Raising a lower bound a few Pauli strings at a time: one C=O bond and two lone pairs of serine

Serine (C₃H₇NO₃, SMILES OCC(N)C(=O)O, with its heavy atoms numbered from the left). Bond lengths in Å: C5–O6 1.20. We keep 8 electrons in 6 atom-centred combinations of RHF/6-31G orbitals, and freeze the other 48. They are 1 = sp(C5→O6), 2 = sp(O6→C5), 3 = p(O7), 4 = p(C5), 5 = p(O6), 6 = p′(O6).

We keep only the states in which each of the orbital pairs (1, 2) and (4, 5) holds one up and one down electron. Orbitals 3 and 6 stay full. Each electron is then a qubit, which is 0 in the first orbital of its pair and 1 in the second. Qubits 1 and 2 are the pairs' up electrons, and 3 and 4 their down electrons. Leaving out states can only raise the energy, so a lower bound for these qubits is not one for the whole active space. In Pauli strings, with rounded coefficients in millihartree and without its constant or any very small terms, H is defined as the average of this sum and its image under the exchange of qubits 1 ↔ 3 and 2 ↔ 4:
−1523 X1 + 509 Z1 − 368 X2 + 313 Z2 − 15 X1X2 + 22 X1Z2 − 21 Y1Y2 + 192 Z1Z2 + 19 X1X3 + 26 X1Z3 + 178 Z1Z3 + 12 X1X4 + 19 X1Z4 + 9 Z1X4 + 273 Z1Z4 + 5 X2X4 + 7 X2Z4 + 182 Z2Z4

E₀ is the lowest eigenvalue of this H. Its energy is linear in the moments, the expectation values of Pauli strings. As H is real, we can take the state to be real, so that strings with an odd number of Y's have moment zero. We also average the state over the exchange, so that a string and its image have the same moment. Minimizing ⟨H⟩ over all values of the moments that meet a chosen set of necessary conditions is a semidefinite program, and gives a lower bound (the moment or sum-of-squares hierarchy, or bootstrap).

The conditions that we impose are:
- Box bounds: every moment is within ±1.
- The square O†O has ⟨O†O⟩ ≥ 0 for every real combination O of the operators in a chosen basis, so that their moment matrix ⟨A†B⟩ is positive semidefinite. The basis can hold 1 and any string on one or two qubits, times i if it has an odd number of Y's. Products follow from X² = Y² = Z² = 1, XY = iZ, YZ = iX and ZX = iY. A moment enters the program when it first appears in H or in a condition, so a larger basis can bring new unknowns. So we test a candidate on the known part of its matrix, leaving out the operators whose products with it are new moments.

This H is small enough to diagonalize, so we do that first. To make a trial state, we take the main kets of the exact lowest state, and optimize and round their amplitudes. This trial state, which we don't normalize, gives an upper bound. Its kets give the qubits in order, with Z = 1 on 0 and Z = −1 on 1.
ψ = 100|1110⟩ + 100|1011⟩ + 89|1101⟩ + 89|0111⟩ + 87|1111⟩ + 86|1100⟩ + 86|0011⟩ + 79|0110⟩ + 79|1001⟩ + 74|0101⟩ + 54|0100⟩ + 54|0001⟩ + 51|1010⟩ + 34|1000⟩ + 34|0010⟩ + 18|0000⟩
Its energy is U ≈ −2045.890. By the gap we mean U minus the lower bound, and by a gain or loss a rise or fall of the lower bound. We also use E₀ to judge our progress and decide when to stop.

We start with these operators in the basis:
Basis: 1
The bound is then −3693.

At each step we look for single operators or small groups that would rule out the current minimizer, and shortlist them, mainly by cheap estimates that use ψ. We try each candidate by solving again, and keep the one that raises the bound most per operator. Those that we show or work through are picked afterwards: the winner, and a sample that favours large gains and violations. Choices are made before rounding, and ties or very near ties are broken arbitrarily. Gains, losses and computed bounds follow from the rounded gaps, so a very small gain or loss shows as zero. Moments, matrix entries, weights and other diagnostics are each rounded from unrounded values, so they can disagree in the last digits, or show as zero when small. Numbers are computed in floating point unless they are called proved. Proved bounds are rounded outwards, and the windows between them come from the printed numbers. By the minimizer we mean the optimal moments, taken near their analytic centre if they aren't unique.

The dual solution is a certificate: it writes ⟨H⟩ as the bound plus nonnegative terms, such as weighted squares. A term's slack is its value in ψ, so the slacks add up to the gap and show where the bound, or ψ, falls short. In a tight certificate, an operator's square can therefore have a large weight only if the operator nearly annihilates ψ. A certificate's split into squares isn't unique, so squares that we quote in different places can come from different splits.

Step 1. The gap is 1647. We try 22 candidates, and show 13.
Terms with most slack, taking at most one from each block: 509(1 + ⟨Z1⟩) has 401; 273(1 + ⟨Z1Z4⟩) has 265; 313(1 + ⟨Z2⟩) has 228.
(a) The minimizer has ⟨Z1⟩ = −1 (−0.21 in ψ), ⟨Z1Z2⟩ = −1 (0.02 in ψ), ⟨Z1Z4⟩ = −1 (−0.03 in ψ), ⟨Z2⟩ = −1 and ⟨Z1Z3⟩ = −1. For O = Z1 + Z2 + Z3 + 1,
⟨O†O⟩ = 4 + 2⟨Z1Z2⟩ + 2⟨Z1Z3⟩ + 4⟨Z1⟩ + 2⟨Z1Z4⟩ + 2⟨Z2⟩ = 4.00 − 2.00 − 2.00 − 4.00 − 2.00 − 2.00 = −8.00, against 2.5 in ψ.
Adding Z1, Z2 and Z3 would constrain ⟨Z1⟩, ⟨Z1Z4⟩, ⟨Z2⟩, ⟨Z1Z2⟩ and ⟨Z1Z3⟩, whose box-bound terms have slack 401 + 265 + 228 + 197 + 171 = 1262. They gain 951, though none of them helps alone.
(b) For O = Z3 + Z1Z3 + Z2Z3,
⟨O†O⟩ = 3 + 2⟨Z1⟩ + 2⟨Z2⟩ + 2⟨Z1Z2⟩ = 3.00 − 2.00 − 2.00 − 2.00 = −3.00, against 2.1 in ψ.
Adding Z3, Z1Z3 and Z2Z3 would constrain ⟨Z1⟩, ⟨Z1Z4⟩, ⟨Z2⟩, ⟨Z1Z2⟩ and ⟨Z1Z3⟩, whose box-bound terms have slack 401 + 265 + 228 + 197 + 171 = 1262. They gain 951, though none of them helps alone.
Gains from other candidates: Z1, Z2 and Z1Z2 → 384; Z1, Z3 and Z4 → 951; Z1, Z4 and Z1Z4 → 546; Z1, Z1Z2 and Z1Z3 → 951; Z1, Z1Z2 and Z1Z4 → 757; Z1, Z1Z3 and Z1Z4 → 951; Z1 and Z1Z4 → 497; Z2, Z3 and Z4 → 757; Z2, Z3 and Z2Z3 → 546; Z2, Z1Z2 and Z2Z4 → 757; Z3, Z1Z3 and Z3Z4 → 951.
We keep Z1, Z2 and Z3.

Step 2. The gap is 696. We try 50 candidates, and show 12.
Terms with most slack: the square of Z2 + 0.96 Z3 + 0.67 Z1 + 1.09 with weight 143 has 305; 182(1 + ⟨Z2Z4⟩) has 142.
(a) The minimizer has ⟨X1X3⟩ = −1 (0.94 in ψ; coefficient 19 in ⟨H⟩, counting every term with this moment), ⟨X1Z2⟩ = −1 (−0.27 in ψ; coefficient 22 in ⟨H⟩), ⟨X1Z4⟩ = −1 (−0.28 in ψ; coefficient 19 in ⟨H⟩) and ⟨Z2Z4⟩ = −1. For O = X1 + Z2 + X3 + Z4,
⟨O†O⟩ = 4 + 4⟨X1Z2⟩ + 2⟨X1X3⟩ + 4⟨X1Z4⟩ + 2⟨Z2Z4⟩ = 4.00 − 4.00 − 2.00 − 4.00 − 2.00 = −8.00, against 3.2 in ψ.
Adding X1, X3 and Z4 would constrain ⟨Z2Z4⟩, ⟨X1⟩, ⟨X1X3⟩, ⟨X1Z3⟩ and 2 more, whose box-bound terms have slack 142 + 53 + 37 + 20 + 30 = 282. They gain 251, and separately they gain 37, 36 and 93.
(b) The minimizer has ⟨Z1Z2⟩ = −0.75 (0.02 in ψ) and ⟨X2⟩ = 1. For O = Z2 − 0.8 iY2 + 0.6 Z1,
⟨O†O⟩ = 2 − 1.6⟨X2⟩ + 1.2⟨Z1Z2⟩ = 2.00 − 1.60 − 0.90 = −0.50, against 0.60 in ψ.
Adding iY2 would constrain ⟨X2⟩, whose box-bound term has slack 38. It gains 149.
Gains from other candidates: X1 → 37; X1 and X3 → 75; X3 → 36; iY3 → 143; Z4 → 93; iX1Y2 → 13; X1Z3 → 19; iZ1Y3 → 24; iY1X4 → 11; iY3Z4 → 21.
We keep iY2. To see why iY2 and Z2 go together, note that iY2|1111⟩ = Z2|1011⟩. These kets have amplitudes 87 and 100 in ψ, so they cancel in iY2 − 0.87 Z2. Its square averages to 0.20 in ψ, against 1.0 for iY2 alone. The new certificate has iY2 in the square of Z2 − 0.98 iY2 + 0.73 Z3 + 0.83 + …, with weight 188, and its cross terms with iY2 supply all of the coefficient −368 of ⟨X2⟩ in ⟨H⟩.

Step 3. The gap is 547. We try 50 candidates, and show 11.
(a) The minimizer has ⟨Z1⟩ = −0.79 (−0.21 in ψ) and ⟨X1⟩ = 1. For O = Z3 − 0.8 iY3 + 0.6,
⟨O†O⟩ = 2 − 1.6⟨X1⟩ + 1.2⟨Z1⟩ = 2.00 − 1.60 − 0.95 = −0.55, against 0.20 in ψ.
Adding iY3 would bring in the new moment ⟨Y1Y4⟩, and constrain ⟨X1⟩, whose box-bound term has slack 53. It gains 183.
(b) The minimizer has ⟨X2X4⟩ = −1 (0.88 in ψ; coefficient 5 in ⟨H⟩) and ⟨X2⟩ = 0.98. For O = iY2 − Z2 + Z2X4,
⟨O†O⟩ = 3 − 4⟨X2⟩ + 2⟨X2X4⟩ = 3.00 − 3.92 − 2.00 = −2.92, against 1.2 in ψ.
Adding Z2X4 would bring in the new moments ⟨Z1X2Z4⟩ and ⟨Z1Z2X4⟩, and constrain ⟨X2X4⟩ and ⟨X2Z4⟩, whose box-bound terms have slack 9 + 4 = 13. It gains 16.
Gains from other candidates: iY1 → 173; iY1 and iY1X3 → 210; X4 → 8; X1Z2 → 24; iY1X2 → 29; iY1Z2 → 20; iX2Y3 → 10; Z2X3 → 43; iY2Z4 → 7.
We keep iY3. Note that iY3|1100⟩ = Z3|1110⟩. These kets have amplitudes 86 and 100 in ψ, so they cancel in iY3 − 0.86 Z3. Its square averages to 0.080 in ψ, against 1.0 for iY3 alone. The new certificate has iY3 in the square of Z3 − 0.98 iY3 + 0.15 Z2 + 0.23 + …, with weight 776, and its cross terms with iY3 supply all of the coefficient −1523 of ⟨X1⟩ in ⟨H⟩.

Step 4. The gap is 364. We try 51 candidates, and show 12.
(a) The minimizer has ⟨Z2Z4⟩ = −1 (−0.22 in ψ) and ⟨Z2⟩ = −0.50 (−0.27 in ψ). For O = Z2 + Z4 + 0.7,
⟨O†O⟩ = 2.49 + 2⟨Z2Z4⟩ + 2.8⟨Z2⟩ = 2.49 − 2.00 − 1.40 = −0.91, against 1.3 in ψ.
Adding Z4 would constrain ⟨Z2Z4⟩, whose box-bound term has slack 142. It gains 206.
(b) The minimizer has ⟨X1X4⟩ = −1 (0.87 in ψ; coefficient 12 in ⟨H⟩), ⟨X1⟩ = 0.98 and ⟨X2⟩ = 0.79. For O = iY3 − 0.9 Z3 + 0.9 X2Z3,
⟨O†O⟩ = 2.62 − 1.8⟨X1⟩ + 1.8⟨X1X4⟩ − 1.62⟨X2⟩ = 2.62 − 1.76 − 1.80 − 1.28 = −2.22, against 1.0 in ψ.
Adding X2Z3 would bring in the new moment ⟨Z1X2Z3⟩, and constrain ⟨X1X4⟩ and ⟨Z1X4⟩, whose box-bound terms have slack 22 + 7 = 29. It gains 26.
Gains from other candidates: X1 and Z4 → 255; iY1 → 31; X3 and Z4 → 256; X1X2 and X2Z4 → 111; X1Z2 → 14; X1Z3 → 54; iY1X3 → 2; iZ1Y3 → 22; X2Z4 → 64; X3Z4 → 25.
We keep Z4.

Step 5. The gap is 158.0. We try 50 candidates, and show 12.
(a) The minimizer has ⟨X1Z2⟩ = −1 (−0.27 in ψ; coefficient 22 in ⟨H⟩), ⟨X1Z4⟩ = −1 (−0.28 in ψ; coefficient 19 in ⟨H⟩) and ⟨Z2Z4⟩ = −0.30. For O = X3 + 0.8 Z2 + 0.8 Z4,
⟨O†O⟩ = 2.28 + 1.6⟨X1Z4⟩ + 1.6⟨X1Z2⟩ + 1.28⟨Z2Z4⟩ = 2.28 − 1.60 − 1.60 − 0.38 = −1.30, against 1.1 in ψ.
Adding X3 would constrain ⟨X1Z3⟩, ⟨X1Z2⟩ and ⟨X1Z4⟩, whose box-bound terms have slack 20 + 16 + 14 = 50. It gains 49.9.
(b) The minimizer has ⟨X1X3⟩ = −1 (0.94 in ψ; coefficient 19 in ⟨H⟩) and ⟨X1⟩ = 0.97. For O = iY3 − Z3 + X1Z3,
⟨O†O⟩ = 3 − 4⟨X1⟩ + 2⟨X1X3⟩ = 3.00 − 3.88 − 2.00 = −2.88, against 1.0 in ψ.
Adding X1Z3 would bring in the new moments ⟨X1Z2Z3⟩ and ⟨Z1Z2X3⟩, and constrain ⟨X1X3⟩ and ⟨X1Z3⟩, whose box-bound terms have slack 37 + 20 = 57. It gains 49.2.
Gains from other candidates: X1 → 48.8; X1, X2 and X3 → 121.3; X1 and X3 → 87.2; X1X2 → 15.8; X1Z2 → 14.2; iY1Z3 → 10.0; iZ1Y3 → 20.6; Z1X4 → 3.3; X2Z3 → 25.2; iY3X4 → 13.9.
We keep X3. The new certificate has X3 in the square of iY3 − 0.96 Z3 − 0.32 X3 − 0.11 Z1 + …, with weight 377, and its cross terms with X3 supply all of the coefficient 26 of ⟨X1Z3⟩ in ⟨H⟩.

Step 6. The gap is 108.1. We try 51 candidates, and show 12.
Terms with most slack: 19(1 + ⟨X1X3⟩) has 37; 12(1 + ⟨X1X4⟩) has 22; 21(1 − ⟨Y1Y2⟩) has 19.
(a) The minimizer has ⟨X1X3⟩ = −1 (0.94 in ψ; coefficient 19 in ⟨H⟩) and ⟨X1⟩ = 0.97. For O = X3 − X1X3 − 1,
⟨O†O⟩ = 3 − 4⟨X1⟩ + 2⟨X1X3⟩ = 3.00 − 3.88 − 2.00 = −2.88, against 1.0 in ψ.
Adding X1X3 would bring in the new moment ⟨X1Z2X3⟩, and constrain ⟨X1X3⟩, whose box-bound term has slack 37. It gains 37.4.
(b) For O = X1 + X3 − X1X3 − 1,
⟨O†O⟩ = 4 + 4⟨X1X3⟩ − 8⟨X1⟩ = 4.00 − 4.00 − 7.76 = −7.76, against 0.02 in ψ.
Adding X1 and X1X3 would bring in the new moment ⟨X1Z2X3⟩, and constrain ⟨X1X3⟩, whose box-bound term has slack 37. They gain 38.0, and separately they gain 37.3 and 37.4.
Gains from other candidates: X1 → 37.3; X2 → 33.9; Y1Y2 → 4.1; iX1Y3 → 36.5; X1Z3 → 37.0; iX1Y4 → 2.7; Z1X4 → 3.2; X2X3 → 28.6; Z2X3 → 22.2; Y3Y4 → 18.5.
We keep X1X3. Note that X1X3|0011⟩ = X3|1011⟩. These kets have amplitudes 86 and 100 in ψ, so they cancel in X1X3 − 0.86 X3. Its square averages to 0.080 in ψ, against 1.0 for X1X3 alone. The new certificate has X1X3 in the square of X3 − 0.62 iY3 + 0.53 Z3 − 0.46 X1X3 − 0.41 + …, with weight 51, and its cross terms with X1X3 supply all of the coefficient 19 of ⟨X1X3⟩ in ⟨H⟩.

Step 7. The gap is 70.7. We try 50 candidates, and show 9.
Terms with most slack: 12(1 + ⟨X1X4⟩) has 22; 21(1 − ⟨Y1Y2⟩) has 19; 5.0(1 + ⟨X2X4⟩) has 9.
(a) The minimizer has ⟨X1X4⟩ = −1 (0.87 in ψ; coefficient 12 in ⟨H⟩), ⟨X1X2⟩ = 1 and ⟨X1X3⟩ = 0.91. For O = X1X3 − X2X3 − 1,
⟨O†O⟩ = 3 − 2⟨X1X2⟩ − 2⟨X1X3⟩ + 2⟨X1X4⟩ = 3.00 − 2.00 − 1.82 − 2.00 = −2.82, against 1.1 in ψ.
Adding X2X3 would bring in the new moments ⟨X1Z2X4⟩ and ⟨Z1X2X3⟩, and constrain ⟨X1X4⟩, ⟨Z1X4⟩ and ⟨X1X2⟩, whose box-bound terms have slack 22 + 7 + 2 = 31. It gains 29.2.
(b) The minimizer has ⟨X1⟩ = 0.97 and ⟨X2⟩ = 0.87. For O = X2 + X3 − 1,
⟨O†O⟩ = 3 + 2⟨X1X4⟩ − 2⟨X2⟩ − 2⟨X1⟩ = 3.00 − 2.00 − 1.74 − 1.94 = −2.68, against 1.0 in ψ.
Adding X2 would bring in the new moments ⟨Z1X2⟩ and ⟨X1X2X3⟩, and constrain ⟨X1X4⟩, ⟨Z1X4⟩ and ⟨X2Z4⟩, whose box-bound terms have slack 22 + 7 + 4 = 33. It gains 33.3.
Gains from other candidates: iX1Y2 → 20.6; Y1Y2 → 14.7; iX1Y4 and iX3Y4 → 43.7; iX2Y3 → 29.8; X2Z3 → 28.7; iY2X3 → 22.4; X2X4 → 10.3.
We keep X2. Note that X2|1111⟩ = |1011⟩. These kets have amplitudes 87 and 100 in ψ, so they cancel in X2 − 0.87. Its square averages to 0.20 in ψ, against 1.0 for X2 alone. The new certificate has X2 in the square of Z2 − 0.93 iY2 + 0.76 X3 + 0.46 X2 − 0.59 + …, with weight 17, and its cross terms with X2 supply all of the coefficient 12 of ⟨X1X4⟩ in ⟨H⟩.

Step 8. The gap is 37.4. We try 51 candidates, and show 7.
Terms with most slack: 21(1 − ⟨Y1Y2⟩) has 19; 5.0(1 + ⟨X2X4⟩) has 9; the square of Z2 − 0.88 iY2 + 0.4 Z4 + 0.59 + … with weight 185 has 5.
(a) The minimizer has ⟨Y1Y2⟩ = 1 (0.08 in ψ; coefficient −21 in ⟨H⟩), ⟨X1X2⟩ = 1 and ⟨Z1Z2⟩ = 0.05. For O = iX3Y4 + 0.7 Z3 − 0.7 Z4,
⟨O†O⟩ = 1.98 − 1.4⟨Y1Y2⟩ − 1.4⟨X1X2⟩ − 0.98⟨Z1Z2⟩ = 1.98 − 1.40 − 1.40 − 0.05 = −0.87, against 0.63 in ψ.
Adding iX3Y4 would bring in the new moment ⟨X1Y2Y4⟩, and constrain ⟨Y1Y2⟩ and ⟨X1X2⟩, whose box-bound terms have slack 19.4 + 2.0 = 21.4. It gains 21.8.
(b) The minimizer has ⟨X2X4⟩ = −1 (0.88 in ψ; coefficient 5 in ⟨H⟩) and ⟨X1X4⟩ = 0.78. For O = Z4 + 0.9 iX2Y4 − 0.9 iX3Y4,
⟨O†O⟩ = 2.62 + 1.8⟨X2X4⟩ − 1.8⟨X1X2⟩ − 1.62⟨X1X4⟩ = 2.62 − 1.80 − 1.80 − 1.26 = −2.24, against 1.2 in ψ.
Adding iX2Y4 and iX3Y4 would bring in the new moments ⟨Y2Y4⟩, ⟨X1Y2Y4⟩ and ⟨Y1Y2X4⟩, and constrain ⟨Y1Y2⟩, ⟨X2X4⟩ and ⟨X1X2⟩, whose box-bound terms have slack 19.4 + 9.4 + 2.0 = 30.8. They gain 30.7, and separately they gain 0.3 and 21.8.
Gains from other candidates: iY1 → 19.8; X4 → 11.4; X4 and X2X4 → 15.0; X1Z2 → 1.2; iZ3Y4 → 19.1.
We keep iX3Y4. Note that iX3Y4|1101⟩ = Z4|1110⟩. These kets have amplitudes 89 and 100 in ψ, so they cancel in iX3Y4 − 0.89 Z4. Its square averages to 0.25 in ψ, against 1.0 for iX3Y4 alone. The new certificate has iX3Y4 in the square of iY3 − 0.96 Z3 + 0.69 Z4 − 0.68 iX3Y4 + 0.83 + …, with weight 16, and its cross terms with iX3Y4 supply all of the coefficient −21 of ⟨Y1Y2⟩ in ⟨H⟩.

In tables, O combines the new operators, and perhaps some already in the basis, so that its square has a negative average at the minimizer.

Step 9. The gap is 15.59. We try 51 candidates, and show 8.
Terms with most slack: 5.0(1 + ⟨X2X4⟩) has 9.4; the square of Z2 − 0.8 iY2 + 0.52 Z4 + 0.67 + … with weight 135 has 4.2.
The off-diagonal moments that lower the minimizer's energy most, relative to ψ, are ⟨X2X4⟩ = −1 (0.88 in ψ; coefficient 5 in ⟨H⟩), ⟨X1X4⟩ = 0.79 (0.87 in ψ; coefficient 12 in ⟨H⟩) and ⟨X1X3⟩ = 0.906 (0.936 in ψ; coefficient 19 in ⟨H⟩).
add | O | ⟨O†O⟩ | in ψ | gain
X4 | X2 + X4 − 1 | −2.5 | 1.2 | 9.03
X4, X2X4 | X2 + X4 − X2X4 − 1 | −7.0 | 0.35 | 12.55
X1X2, X1X4 | X1X2 + X1X4 − 0.9 | −2.2 | 1.4 | 7.90
X2X4 | X2 − X2X4 − 1 | −2.5 | 1.2 | 8.16
iX2Y4 | Z4 + iX2Y4 − 0.9 iX3Y4 | −2.2 | 1.4 | 8.89
iY2X4 | iY2 − Z2 − iY2X4 | −2.5 | 1.2 | 9.37
X3X4 | iY3 − 0.9 Z3 − 0.7 X3 + 0.6 X3X4 | −0.12 | 0.11 | 0.34
Z3X4 | X3 − 0.8 Z3 + 0.7 Z3X4 − 1.1 | −0.15 | 0.14 | 0.32
We keep iY2X4.

If a square averages to −v at the minimizer, forcing it up to zero should raise the bound by about kv²/2, where k is its stiffness. A new operator often gains more than that, since it allows other squares too. One extra solve gives the stiffness of every square: 1/k = gᵀ(∇²Φ)⁻¹g, where g is the gradient of that average with respect to the independent moments, and Φ = −μ Σ log det is the interior-point solver's barrier, summed over the blocks and scalar inequalities, at the central path's point with μ = gap/200. These estimates can be a poor guide, so we leave them out at steps where box bounds account for much of the gap, and out of a step's table, or its set of worked examples, if that has an estimate far above the gap.

Step 10. The gap is 6.22. We try 51 candidates, and show 8.
Off the diagonal, the energy is lowered most by ⟨X1X4⟩ = 0.79 (0.87 in ψ; coefficient 12 in ⟨H⟩), ⟨X1X3⟩ = 0.905 (0.936 in ψ; coefficient 19 in ⟨H⟩) and ⟨X1Z2⟩ = −0.284 (−0.267 in ψ; coefficient 22 in ⟨H⟩).
add | lowest eigenvector of the enlarged matrix | eigenvalue −v | eigenvector's square in ψ | k | kv²/2 | gain
X4 | 0.5 X4 − 0.5 Z3 + 0.4 iY3 − 0.4 X2 + … | −0.13 | 0.020 | 73 | 0.62 | 2.80
iY4 | 0.5 Z2 − 0.5 iY2 − 0.5 iY4 + 0.3 Z4 + … | −0.042 | 0.010 | 260 | 0.23 | 2.87
Z1X2 | 0.5 Z1 − 0.5 X2 − 0.5 Z1X2 + 0.6 + … | −0.14 | 0.059 | 30 | 0.29 | 0.34
iX2Y3, iY3X4, iZ3Y4 | 0.5 iY3X4 + 0.5 X3 + 0.3 Z4 − 0.3 + … | −0.14 | 0.023 | 54 | 0.53 | 2.56
Z2Z3 | 0.7 X3 − 0.2 X1X3 − 0.07 Z2Z3 − 0.7 + … | −0.0033 | 0.011 | 64000 | 0.35 | 0.26
iY2Z4 | 0.4 X2 + 0.4 iX3Y4 − 0.3 iY2Z4 − 0.4 + … | −0.059 | 0.023 | 1900 | 3.3 | 3.36
iZ2Y4 | 0.4 Z2 + 0.4 Z4 + 0.2 iZ2Y4 + 0.5 + … | −0.028 | 0.024 | 8300 | 3.3 | 3.21
Z2Z4 | 0.6 Z2 + 0.3 Z2Z4 − 0.3 iY2X4 + 0.5 + … | −0.055 | 0.013 | 1100 | 1.7 | 3.11
We keep iY2Z4. The new certificate has iY2Z4 in the square of Z2 − 0.66 X2 + 0.47 iY2Z4 + 1.23 + …, with weight 40.

Step 11. The gap is 2.862. We try 50 candidates, and show 7.
Terms with most slack: the square of Z2 + 0.87 Z3 − 0.75 iY3 + 1.12 + … with weight 64 has 1.7.
add | eigenvector | −v | in ψ | k | kv²/2 | gain
X1 | 0.6 X1 − 0.5 X1X3 + 0.4 X3 − 0.4 X2 + … | −0.038 | 0.010 | 1300 | 0.94 | 0.597
X4, X1X4 | 0.5 X3 + 0.5 X1X4 − 0.5 X1X3 − 0.5 X4 + … | −0.069 | 0.014 | 200 | 0.48 | 0.773
iY4 | 0.6 Z4 − 0.4 iY4 − 0.3 X2 + 0.4 + … | −0.010 | 0.0057 | 930 | 0.047 | 1.400
X1X4 | 0.6 X1X3 − 0.5 X3 − 0.5 X1X4 + 0.3 + … | −0.037 | 0.0091 | 720 | 0.49 | 0.385
iX2Y3 | 0.4 Z2 − 0.4 iY3 + 0.2 iX2Y3 + 0.5 + … | −0.0080 | 0.0060 | 65000 | 2.1 | 1.492
iY2Z3 | 0.4 X2 − 0.3 iY2 − 0.1 iY2Z3 − 0.7 + … | −0.011 | 0.0050 | 35000 | 2.1 | 1.132
iX2Y4 | 0.7 Z4 − 0.4 iX2Y4 − 0.3 iX3Y4 + 0.3 iY2X4 + … | −0.018 | 0.0077 | 170 | 0.028 | 0.552
We keep iX2Y3.

Step 12. The gap is 1.370. We try 50 candidates, and show 7.
Terms with most slack: the square of X3 + 0.56 iY2 − 0.43 X2 − 0.39 iY3 + … with weight 50 has 0.62.
add | eigenvector | −v | in ψ | k | kv²/2 | gain
X1 | 0.5 X1 + 0.5 X3 − 0.5 X1X3 − 0.3 + … | −0.028 | 0.0080 | 4000 | 1.6 | 0.542
X1Z2 | 0.7 iY2 + 0.4 X3 − 0.4 Z2 − 0.2 X1Z2 + … | −0.0031 | 0.0084 | 3500 | 0.017 | 0.049
iX1Y3, X1Z3 | 0.5 iX1Y3 − 0.5 X1Z3 + 0.5 Z3 − 0.5 iY3 + … | −0.026 | 0.0049 | 9200 | 3.1 | 0.499
X1Z3 | 0.6 Z3 + 0.5 X3 − 0.5 iY3 − 0.3 X1Z3 + … | −0.0068 | 0.0035 | 8300 | 0.19 | 0.458
X1X4 | 0.6 X1X3 − 0.6 X1X4 − 0.4 X3 + 0.4 + … | −0.022 | 0.0079 | 1000 | 0.24 | 0.189
Z1X4 | 0.8 X3 − 0.4 X1X3 + 0.1 Z1X4 − 0.4 + … | −0.0021 | 0.0085 | 4400 | 0.010 | 0.029
X3Z4 | 0.6 iX3Y4 − 0.4 iY2X4 − 0.4 X3Z4 − 0.4 Z4 + … | −0.0048 | 0.0042 | 800 | 0.009 | 0.086
We keep X1.

Step 13. The gap is 0.828. We try 42 candidates, and show 7.
add | eigenvector | −v | in ψ | k | kv²/2 | gain
X4 | 0.5 Z3 − 0.5 X4 − 0.4 iY3 + 0.3 X1 + … | −0.0093 | 0.0037 | 440 | 0.019 | 0.076
iY4 | 0.5 Z4 + 0.4 Z2 − 0.4 iY4 − 0.3 X1X3 + … | −0.0046 | 0.0031 | 3000 | 0.032 | 0.341
X1X2 | 0.6 iY3 − 0.5 Z3 + 0.4 X1X2 − 0.3 X2 + … | −0.014 | 0.0059 | 120 | 0.012 | 0.008
iY1X3 | 0.5 X1X3 − 0.5 X3 − 0.5 X1 + 0.2 iY1X3 + … | −0.0019 | 0.0052 | 2800 | 0.005 | 0.005
iY1X4 | 0.5 X1 − 0.5 X1X3 + 0.4 X3 − 0.2 iY1X4 + … | −0.0041 | 0.012 | 490 | 0.004 | 0.003
iY3X4 | 0.5 iX3Y4 − 0.4 Z4 − 0.4 X3 − 0.3 iY3X4 + … | −0.0084 | 0.0028 | 980 | 0.035 | 0.129
iZ3Y4 | 0.5 Z2 + 0.4 Z4 + 0.07 iZ3Y4 + 0.5 + … | −0.0024 | 0.0025 | 28000 | 0.081 | 0.118
We keep iY4. The new certificate has iY4 in the square of Z4 − 0.77 iY4 + 0.48 Z2 + 0.51 + …, with weight 109, and its cross terms with iY4 supply −168 of the coefficient −368 of ⟨X2⟩ in ⟨H⟩.

Step 14. The gap is 0.487. We try 43 candidates, and show 10.
Terms with most slack: the square of iY3 − 0.99 Z3 − 0.25 X3 − 0.11 Z4 + … with weight 636 has 0.23.
add | eigenvector | −v | in ψ | k | kv²/2 | gain
iY1 | 0.6 iY1 − 0.6 Z1 + 0.3 iY2X4 + 0.3 Z4 + … | −0.0045 | 0.0013 | 3300 | 0.033 | 0.080
iX1Y4 | 0.5 iY2 − 0.5 Z2 + 0.4 X1X3 − 0.2 iX1Y4 + … | −0.0013 | 0.00071 | 9800 | 0.008 | 0.031
iX1Y4, iY1X4 | 0.6 iY2 − 0.4 iX1Y4 + 0.3 X1X3 − 0.3 iY2X4 + … | −0.0074 | 0.0019 | 1800 | 0.049 | 0.124
Y1Y4 | 0.5 X2 − 0.4 iY2 − 0.4 X1X3 − 0.05 Y1Y4 + … | −0.00065 | 0.0019 | 4500 | 0.001 | 0.024
iY2X3 | 0.5 X1X3 + 0.4 iY4 − 0.4 iY2X3 − 0.4 X1 + … | −0.0042 | 0.0029 | 2500 | 0.022 | 0.151
iZ2Y3 | 0.6 iY2 − 0.5 X2 − 0.5 Z2 + 0.05 iZ2Y3 + … | −0.00024 | 0.0011 | 58000 | 0.002 | 0.009
iZ2Y3, iY3X4 | 0.5 iX3Y4 − 0.5 Z4 − 0.4 iY3X4 + 0.4 Z3 + … | −0.0050 | 0.00059 | 4300 | 0.054 | 0.088
iX2Y4 | 0.5 iX2Y4 + 0.5 iY3 − 0.4 iY4 − 0.3 Z3 + … | −0.010 | 0.0017 | 1800 | 0.090 | 0.149
Y2Y4 | 0.4 Y2Y4 + 0.4 X2 − 0.4 Z2 − 0.4 + … | −0.00069 | 0.0022 | 33000 | 0.008 | 0.045
Z2Z4 | 0.6 Z2 − 0.5 iY2 + 0.3 Z2Z4 + 0.3 + … | −0.0012 | 0.0011 | 19000 | 0.014 | 0.022
We keep iY2X3. The new certificate has iY2X3 in the square of Z3 − 0.96 iY3 + 0.18 X3 + 0.11 iY2X3 + …, with weight 692.

Step 15. The gap is 0.336. We try 40 candidates, and show 7.
Terms with most slack: the square of Z3 − 0.95 iY3 + 0.41 Z2 − 0.32 iY2 + … with weight 533 has 0.13.
add | eigenvector | −v | in ψ | k | kv²/2 | gain
X4, Z1X3, X1Z4 | 0.6 X4 − 0.5 X1 + 0.3 X1X3 − 0.3 X3 + … | −0.0049 | 0.0019 | 4300 | 0.052 | 0.116
X1X2 | 0.6 Z3 − 0.6 iY3 − 0.3 X1X3 + 0.3 X1X2 + … | −0.0025 | 0.0032 | 3900 | 0.012 | 0.020
X1Z3 | 0.5 X2 − 0.4 X3 − 0.4 X1 + 0.3 X1Z3 + … | −0.0034 | 0.0036 | 4500 | 0.026 | 0.022
Y2Y3 | 0.5 iY4 − 0.4 Z4 + 0.07 Y2Y3 − 0.4 + … | −0.00067 | 0.00030 | 88000 | 0.020 | 0.023
iZ2Y3 | 0.5 iY2 − 0.5 Z3 + 0.5 iY3 + 0.07 iZ2Y3 + … | −0.00040 | 0.00051 | 180000 | 0.014 | 0.052
iX2Y4 | 0.6 iX2Y4 + 0.5 iY3 − 0.3 Z3 − 0.3 Z4 + … | −0.0052 | 0.00059 | 3100 | 0.042 | 0.116
iZ2Y4 | 0.4 Z2 + 0.4 iZ2Y4 + 0.4 iY4 − 0.3 Z4 + … | −0.0017 | 0.0013 | 200000 | 0.29 | 0.110
We keep iX2Y4. The new certificate has iX2Y4 in the square of Z4 − 0.51 iX2Y4 + 0.4 iY2X4 + 0.35 + …, with weight 43.

Steps 16 and 17, showing only what we keep:
step | gap | add | O | ⟨O†O⟩ | in ψ | gain
16 | 0.220 | iZ2Y4 | (no short one found with round coefficients and a sizeable violation) | – | – | 0.052
17 | 0.168 | iY1Z3 | (no short one found with round coefficients and a sizeable violation) | – | – | 0.050

With 19 operators added, the bound is −2046.008 and the gap is 0.118. We stop here, because little is left to gain in this way.

Putting every allowed operator into the basis would leave a gap of 0.033.

The sum-of-squares certificate for the conditions that we chose, rounded to rational numbers and verified in exact arithmetic, proves E₀ ≥ −2046.008. These are some of its main squares:
weight | operator | slack
768 | Z3 − 0.97 iY3 + 0.15 Z2 + 0.23 + … | 0.062
128 | Z4 − 0.75 iY2 + 0.72 Z2 + 0.48 + … | 0.012
26 | iY2 + 0.72 X1X3 − 0.68 X1 − 0.55 iY4 + … | 0.015
7.1 | X1X3 − 0.95 X1 − 0.66 X3 + 0.93 + … | 0.026
2.3 | iY4 − 0.98 iX2Y4 − 0.43 Z2 + 0.42 iY2X4 + … | 0.003

With the trial state, we have proved −2046.008 ≤ E₀ ≤ −2045.889, a window of 0.119. Our earlier diagonalization gave E₀ ≈ −2045.923, so the lower bound is off by 0.085 and the upper by 0.034.